Rydberg blockade on a 19-site patch of the honeycomb lattice, at detuning Δ = 1

19 atoms sit on a triangular grid of spacing 1 (dots are empty):
   .   .   1   .   2   .
 .   .   .   3   4   .
   .   5   6   .   7   .
 8   9   .  10  11   .
   .  12  13   .  14  15
 .  16   .  17  18   .
   .   .   .   .  19   .
A radius of 1.9 blockades 54 pairs. No such pair may be doubly excited. In units of half the Rabi frequency, H = −Σ σˣᵢ − Δk on the allowed configurations, where k counts excited atoms and Δ = 1. Bound the lowest energy E₀.

Bounds, including those on Hψ/ψ, ⟨k⟩ and the cliques' levels, are rounded outwards (lower ones down, upper ones up). Widths come from the printed bounds.

Keeping the blockade only inside the cliques {1}, {2,3,4,7}, {5,8,9,12}, {6,10,11,13}, {14,17,18,19}, {15}, {16} enlarges the space, which can only lower the energy. Each clique is then a superatom whose drive grows as √size, with lowest level −(1 + √(1 + 4×4))/2 > −2.562 and −(1 + √(1 + 4×1))/2 > −1.619, so E₀ ≥ −4×2.562 − 3×1.619 = −15.105.

Off-diagonal elements are ≤ 0, so E₀ ≥ min Hψ/ψ for any ψ > 0 (Barta). The N(k) configurations with k excitations leave at most F(k) atoms free to be excited. Take ψ = 0.82ᵏ. Then Hψ/ψ (last column) is lowest for an excited set that leaves the most free:
k | N | such a set | its free atoms | F | −k/0.82 − k − 0.82F ≥
0 | 1 | {} | {1…19} | 19 | −15.58
1 | 19 | {1} | {2,5,7…19} | 15 | −14.52
2 | 117 | {1,2} | {5,8…19} | 13 | −15.1
3 | 293 | {1,2,8} | {10,11,13…19} | 9 | −14.04
4 | 309 | {1,2,8,16} | {10,11,14,15,17,18,19} | 7 | −14.62
5 | 147 | {1,2,8,10,16} | {15,18,19} | 3 | −13.56
6 | 29 | {1,2,8,10,15,16} | {19} | 1 | −14.14
7 | 1 | {1,2,8,10,15,16,19} | {} | 0 | −15.54
So this ψ gives E₀ ≥ −15.58. From above, ψ = 0.9ᵏ weights the rows by N×0.81ᵏ ≈ 1, 15.4, 76.8, 156, 133, 51.3, 8.19, 0.229. The unrounded weights give ⟨k⟩ ≥ 3.340, so E₀ ≤ −(1 + 2/0.9)⟨k⟩ ≤ −10.76.

Now let ψ be any function of k. Barta gives E₀ ≥ −14.22 if every ratio r(k) = ψ(k+1)/ψ(k) has F(k)r(k) ≤ 14.22 − k − k/r(k−1). Rounding each down:
  r(0) = 14.22/19 → 0.748
  r(1) = (14.22 − 1 − 1/0.748)/15 → 0.792
  r(2) = (14.22 − 2 − 2/0.792)/13 → 0.745
  r(3) = (14.22 − 3 − 3/0.745)/9 → 0.799
  r(4) = (14.22 − 4 − 4/0.799)/7 → 0.744
  r(5) = (14.22 − 5 − 5/0.744)/3 → 0.833
  r(6) = (14.22 − 6 − 6/0.833)/1 → 1.017
and finally 14.22 − 7 − 7/1.017 ≈ 0.34 ≥ 0. This is a tridiagonal eigenproblem with squared off-diagonals (k+1)F(k) = 19, 30, 39, 36, 35, 18, 7. Rayleigh's upper bound replaces F(k) by its mean (k+1)N(k+1)/N(k), giving 19, 2²×117/19 ≈ 24.6, 3²×293/117 ≈ 22.5, 4²×309/293 ≈ 16.9, 5²×147/309 ≈ 11.9, 6²×29/147 ≈ 7.10, 7²×1/29 ≈ 1.69.

Or each excited atom brings its own factor:
atoms | neighbours | factor | true occupation ≈
1, 15, 16 | 1: {3,4,6} | 1.16 | 0.59
2, 8, 19 | 2: {3,4,7} | 1.07 | 0.54
4, 9, 18 | 4: {1,2,3,6,7,11} | 0.36 | 0.02
5, 7, 17 | 5: {3,6,8,9,10,12} | 0.7 | 0.09
3, 12, 14 | 3: {1,2,4,5,6,7,10} | 0.3 | 0.01
6, 11, 13 | 6: {1,3,4,5,9,10,11,13} | 0.54 | 0.04
10 | 10: {3,5,6,7,11,12,13,14,17} | 1 | 0.30
Of the 916 configurations, none is worse than the first of these three:
  {2,6,12,14} excited, none free: −4 − 1/1.07 − 1/0.54 − 2/0.3 ≥ −13.454
  {1,2,5,13,14} excited, none free: −5 − 1/1.16 − 1/1.07 − 1/0.7 − 1/0.54 − 1/0.3 ≥ −13.411
  {4,5,13,14} excited, none free: −4 − 1/0.36 − 1/0.7 − 1/0.54 − 1/0.3 ≥ −13.392
So E₀ ≥ −13.454, against −15.58 with one factor.

Barta's and Rayleigh's bounds, each optimized separately, with parameters counted after symmetry and widths relative to the 4.9003 that driving provably gains below −7:
  ψ(k), from the two tridiagonal eigenvalues (7 parameters): [−14.2126, −10.9021], 68%
  a factor per excited atom (7 parameters): [−13.3848, −11.8512], 31%
  × a function of k (13 parameters): [−12.6194, −11.8643], 15%
  × a factor per free atom (18 parameters): [−12.1234, −11.8944], 4.7%
  × pair factors at distance 2 in the blockade graph (41 parameters, 0.1 s): [−12.0110, −11.8984], 2.3%
  eigenvector (all 916 configurations): [−11.9004, −11.9003]

Eigenvectors also give E₀ ≥ −10.9232 at Δ = 0.75 and −13.0025 at 1.25. By concavity in Δ, the ground state's ⟨k⟩ lies between 4(11.9003 − 10.9232) = 3.9084 and 4(13.0025 − 11.9003) = 4.4088.